An electron around a charged core in a spherical shell with a Neumann wall: local-energy bounds

In effective atomic units, H = −½∇² − 1/r acts in the 3D continuum region 2 < r < 6, with ∂ψ/∂r = 0 at r = 2 and ψ = 0 at r = 6. Bound E, the second level with ℓ = 0, from both sides. Levels are counted within that sector.

Bounds, including intermediate ones, are rounded outwards (lower ones down, upper ones up). Gaps and shortfalls come from the printed numbers.

Since −1/r ≥ −0.5, and the second level without it is at least 0.8086, E ≥ 0.3086.

Put r = 2 + 4x and write the radial function as f(x)/r. On 0 < x < 1,
  Hf = [−(1 + 2x)f″ − 16f]/(32 + 64x).
The boundary conditions are f′(0) = 2f(0) and f(1) = 0. Any such f with one simple node and a bounded local energy e = Hf/f is the second eigenfunction of H − e, with eigenvalue 0, so E lies between the extremes of e. The node is put at x = 6/17. For e to stay finite, f needs f″(1) = 0 and f″(6/17) = 0.

The simplest choice is f = 142992 + 285984x − 2794032x² + 1855532x³ + 1966951x⁴ − 1457427x⁵ = (1 − x)(6 − 17x)(23832 + 139020x − 286x² − 85731x³). Then e = (137508 + 338247x + 858454x² + 342924x³)/(190656 + 1493472x + 2222032x² − 690424x³ − 1371696x⁴), which is least near x = 0.33 and greatest at x = 1, so 0.401 ≤ E ≤ 0.910.

Degree 6 allows:
  f = (1 − x)(6 − 17x)(360 + 2100x + 1336x² − 4373x³ + 1666x⁴) = 2160 + 4320x − 34164x² − 21266x³ + 133287x⁴ − 112659x⁵ + 28322x⁶,
  f′ = 4320 − 68328x − 63798x² + 533148x³ − 563295x⁴ + 169932x⁵,
  f″ = −68328 − 127596x + 1599444x² − 2253180x³ + 849660x⁴,
  (32 + 64x)·Hf = 33768 + 195132x − 797628x² − 605452x³ + 1524108x⁴ + 103224x⁵ − 453152x⁶,
  e = (1407 + 13524x + 14621x² − 7498x³ − 6664x⁴)/(2880 + 22560x + 44288x² − 13608x³ − 56640x⁴ + 26656x⁵).
Expand both polynomials in x^j(1 − x)^(5 − j):
j | numerator | denominator | ratio
0 | 1407 | 2880 | 0.489
1 | 20559 | 36960 | 0.556
2 | 82787 | 163328 | 0.507
3 | 131579 | 283416 | 0.464
4 | 83334 | 153648 | 0.542
5 | 15390 | 26136 | 0.589
The denominators are positive, so f has no other zero and e is a weighted mean of the ratios. Rows 3 and 5 prove 0.464 ≤ E ≤ 0.589.

Degree 8 does better:
  f = (1 − x)(6 − 17x)(288 + 1680x + 950x² − 2620x³ − 787x⁴ + 1897x⁵ − 561x⁶) = 1728 + 3456x − 28044x² − 9010x³ + 71688x⁴ − 15057x⁵ − 60376x⁶ + 45152x⁷ − 9537x⁸,
  f′ = 3456 − 56088x − 27030x² + 286752x³ − 75285x⁴ − 362256x⁵ + 316064x⁶ − 76296x⁷,
  f″ = −56088 − 54060x + 860256x² − 301140x³ − 1811280x⁴ + 1896384x⁵ − 534072x⁶,
  (32 + 64x)·Hf = 28440 + 110940x − 303432x² − 1275212x³ + 1266552x⁴ + 1967088x⁵ − 2292680x⁶ + 345712x⁷ + 152592x⁸,
  e = (1185 + 9165x + 19132x² − 5762x³ − 23522x⁴ + 8120x⁵ + 2244x⁶)/(2304 + 18048x + 34480x² − 5760x³ − 48216x⁴ + 2584x⁵ + 25864x⁶ − 8976x⁷).
Expand both polynomials in x^j(1 − x)^(7 − j):
j | numerator | denominator | ratio
0 | 1185 | 2304 | 0.5143
1 | 17460 | 34176 | 0.5109
2 | 99007 | 191152 | 0.5179
3 | 268848 | 518000 | 0.5190
4 | 369525 | 715144 | 0.5167
5 | 256662 | 487280 | 0.5267
6 | 83815 | 160160 | 0.5233
7 | 10562 | 20328 | 0.5196
Rows 1 and 5, rounded outwards, prove 0.5108 ≤ E ≤ 0.5268. Subdivision sharpens that to 0.5134 ≤ E ≤ 0.5228, with e least near x = 0.04.

The next level in the sector is Δ ≈ 1.25 higher. Polynomials that share a numerical solution's node, near x = 0.3519, are fitted to flatten e about its energy. Checked exactly, they give:
degree | lower | upper | gap/Δ | seconds
7 | 0.507 | 0.530 | 0.018 | 0.01
9 | 0.51901 | 0.51952 | 4.1e-4 | 0.02
11 | 0.5192782 | 0.5192826 | 3.5e-6 | 0.03
13 | 0.51928037 | 0.51928056 | 1.5e-7 | 0.04

At E ≈ 0.5193 the eigenfunction's series begins 1 + 2x − 16.3x² − 5.54x³ + 44.3x⁴ − 17.1x⁵, and f/1728 begins 1 + 2x − 16.2x² − 5.21x³ + 41.5x⁴ − 8.71x⁵. The printed f of degree 8 has ⟨r⟩ ≈ 3.899, against 3.902 for the eigenfunction (both uncertified). Its bounds are 0.0075 Δ apart, while its mean energy is only 4.3e-6 Δ below E (from unrounded values). With the node held at 6/17, the fit of degree 13 gives only 0.5130 ≤ E ≤ 0.5227, a gap of 0.0078 Δ. The comparison bound falls short of the best upper bound by 0.17 Δ (potential's minimum).

Local-energy bounds on the lowest level at four values of ℓ:
ℓ | lower | upper
0 | −0.1512 | −0.1511
1 | −0.0441 | −0.0440
2 | 0.1501 | 0.1502
3 | 0.3987 | 0.3988
So E lies above the lowest levels of ℓ = 0, 1, 2 and 3.